Onsager's lower bound for Lr²²⁺

The lawrencium ion Lr²²⁺ has 81 electrons and a fixed nucleus, with H = Σᵢ(−½∇ᵢ² − 103/rᵢ) + W (continuum, nonrelativistic, atomic units), where W sums 1/rᵢⱼ over 3240 pairs. Bound its lowest energy E by replacing W with a one-electron potential.

Bounds are rounded outwards (lower ones down, upper ones up). Gaps and percentages come from the printed numbers.

The Hartree–Fock determinant [Xe] 4f¹⁴ 5d¹⁰ 5f³ ⁴I° gives E ≤ −33392. Its repulsion, 10896, is a spherical Hartree energy of 11396 less X = 500 for exchange and self-interaction. Dropping W leaves hydrogenic shells with 2, 8, 18, 32 and 21 electrons, so E ≥ −103²(2/2 + 8/8 + 18/18 + 32/32 + 21/50) ≥ −46892.

Smear each electron into a unit cloud ∝ exp(−|x − xᵢ|²/s²). By Newton's theorem two clouds repel by at most 1/rᵢⱼ, and the 81 clouds minus any screening charge σ have positive Coulomb energy, a square that we drop. If σ is a sum of Gaussians with charges q and radii a,

W ≥ Σᵢu(rᵢ) − D,  u(r) = Σq erf(r/√(a² + s²))/r − 1/(√(2π)s),  D = ΣΣqq′/√(π(a² + a′²)).

The electrons are now independent, so E is at least the sum of the 81 lowest levels of −½∇² − 103/r + u, less D. One Gaussian, with q = 66.7, a = 0.18 and s = 0.047, makes u = 66.7 erf(r/√0.034609)/r − 1/(0.047√(2π)) and D = 66.7²/(0.18√(2π)) ≤ 9860.28. Sturm counts bound the levels from below, per electron: 1s² −4909.53, 2s² −944.82, 2p⁶ −940.71, 3s² −258.72, 3p⁶ −251.57, 3d¹⁰ −236.21, 4s² −94.53, 4p⁶ −89.17, 4d¹⁰ −77.61, 4f¹⁴ −57.73, 5s² −54.03, 5p⁶ −51.68, 5d¹⁰ −46.93, 5f³ −39.58, so E ≥ −25056.50 − 9860.28 ≥ −34917.

Mean radii run from 0.015 to 0.72, so let each electron take, at each r, the allowed s that makes u largest. Each row refits the parameters (the first four rows start from the later ones), and its gap is measured from −33392.

Gaussians in σ | total charge | allowed widths | E ≥ | gap | gap/X | seconds
1 | 66.7 | 0.047 | −34917 | 1525 | 3.05 | 0.7
5 | 81.02 | 0.038 | −34369 | 977 | 1.95 | 0.7
4 | 81.1 | 0.023, 0.074 | −34045 | 653 | 1.31 | 1
5 | 81 | 0.017, 0.041, 0.1 | −33963 | 571 | 1.14 | 1
1 | 65.5 | all | −34651 | 1259 | 2.52 | 0.5
2 | 75.2 | all | −33965 | 573 | 1.15 | 0.7
3 | 79.3 | all | −33891 | 499 | 0.998 | 2
4 | 80.9 | all | −33877 | 485 | 0.970 | 2
5 | 80.9 | all | −33876 | 484 | 0.968 | 2

Of the first row's gap, more Gaussians alone remove 36%, free widths alone 17%, and both 68%.

With the single width 0.038, (q, a) = (0.82, 0.038), (4, 0.046), (13.8, 0.084), (32.6, 0.21), (29.8, 0.52) gives D ≤ 10817.82 and, per electron, the lower bounds 1s² −4821.02, 2s² −889.00, 2p⁶ −876.44, 3s² −249.08, 3p⁶ −238.80, 3d¹⁰ −215.58, 4s² −85.59, 4p⁶ −80.18, 4d¹⁰ −68.93, 4f¹⁴ −52.42, 5s² −39.60, 5p⁶ −37.24, 5d¹⁰ −32.68, 5f³ −26.77, so E ≥ −23550.63 − 10817.82 ≥ −34369.

The last row's (q, a) = (1.6, 0.014), (4.9, 0.037), (13.8, 0.088), (32.8, 0.22), (27.8, 0.53) gives D ≤ 11250.12 (the unrounded sum of self-energies near 72.9, 259, 863, 1951, 582 and cross terms near 224, 280, 269, 94.7, 799, 813, 289, 2156, 806, 1793). At a few radii, with one term for each Gaussian and the smeared electron's self-energy last, adding the terms as rounded:

r | best s | u(r) | screened charge 103 − ru
0.01 | 0.010 | 94 + 141 + 175 + 168 + 59 − 40 = 597 | 97.0
0.03 | 0.016 | 51 + 116 + 168 + 167 + 59 − 25 = 536 | 86.9
0.1 | 0.034 | 16.0 + 48.8 + 119.5 + 155.7 + 58.4 − 11.7 = 386.7 | 64.3
0.3 | 0.082 | 5.3 + 16.3 + 46.0 + 101.6 + 52.9 − 4.9 = 217.2 | 37.8
1 | 0.33 | 1.60 + 4.90 + 13.80 + 32.79 + 27.15 − 1.21 = 79.03 | 24.0

Its lowest levels, beside those of the bare nucleus:

subshell | electrons | −103²/2n² | level ≥ | running sum
1s | 2 | −5305 | −4722.00 | −9444.00
2s | 2 | −1326 | −860.56 | −11165.12
2p | 6 | −1326 | −838.47 | −16195.94
3s | 2 | −589 | −242.03 | −16680.00
3p | 6 | −589 | −230.52 | −18063.12
3d | 10 | −589 | −208.44 | −20147.52
4s | 2 | −332 | −79.97 | −20307.46
4p | 6 | −332 | −74.33 | −20753.44
4d | 10 | −332 | −63.59 | −21389.34
4f | 14 | −332 | −48.50 | −22068.34
5s | 2 | −212 | −32.43 | −22133.20
5p | 6 | −212 | −29.95 | −22312.90
5d | 10 | −212 | −25.38 | −22566.70
5f | 3 | −212 | −19.47 | −22625.11

So E ≥ −22625.11 − 11250.12 ≥ −33876, and the gap of 484 is 1.4% of the upper bound's size and 4.4% of the repulsion. Deleting each Gaussian in turn, without refitting, costs 72, 323, 1182, 2458 and 636.

Evaluating each step in the determinant splits the gap (uncertified):

source | first row | last row
smearing | 629 | 210
square: clouds about their spherical mean | 373 | 268
square: that mean minus σ | 444 | 1
the rest: orbital relaxation, mesh and rounding | 79 | 5

The hole energy, u minus the potential of σ, stands in for exchange. Per electron:

orbital | ⟨r⟩ | s there | exchange | hole energy | ratio
1s | 0.015 | 0.012 | −36.4 | −55.3 | 1.5
2s | 0.061 | 0.025 | −15.4 | −26.6 | 1.7
2p | 0.051 | 0.022 | −15.4 | −29.5 | 1.9
3s | 0.15 | 0.047 | −8.07 | −14.6 | 1.8
3p | 0.14 | 0.044 | −7.94 | −15.4 | 1.9
3d | 0.12 | 0.039 | −7.82 | −16.2 | 2.1
4s | 0.31 | 0.085 | −4.43 | −8.07 | 1.8
4p | 0.31 | 0.085 | −4.28 | −8.23 | 1.9
4d | 0.30 | 0.082 | −4.03 | −8.33 | 2.1
4f | 0.28 | 0.077 | −3.63 | −8.36 | 2.3
5s | 0.61 | 0.18 | −2.13 | −4.07 | 1.9
5p | 0.63 | 0.18 | −1.98 | −4.00 | 2.0
5d | 0.66 | 0.19 | −1.65 | −3.80 | 2.3
5f | 0.72 | 0.22 | −1.44 | −3.38 | 2.3

Summed over the determinant's electrons, hole energies overshoot exchange by 38, 107, 142, 140 and 43 in shells n = 1, 2, 3, 4 and 5. The gap is 26 times the 5f orbital's binding energy, 18.5, far too coarse for ionization energies.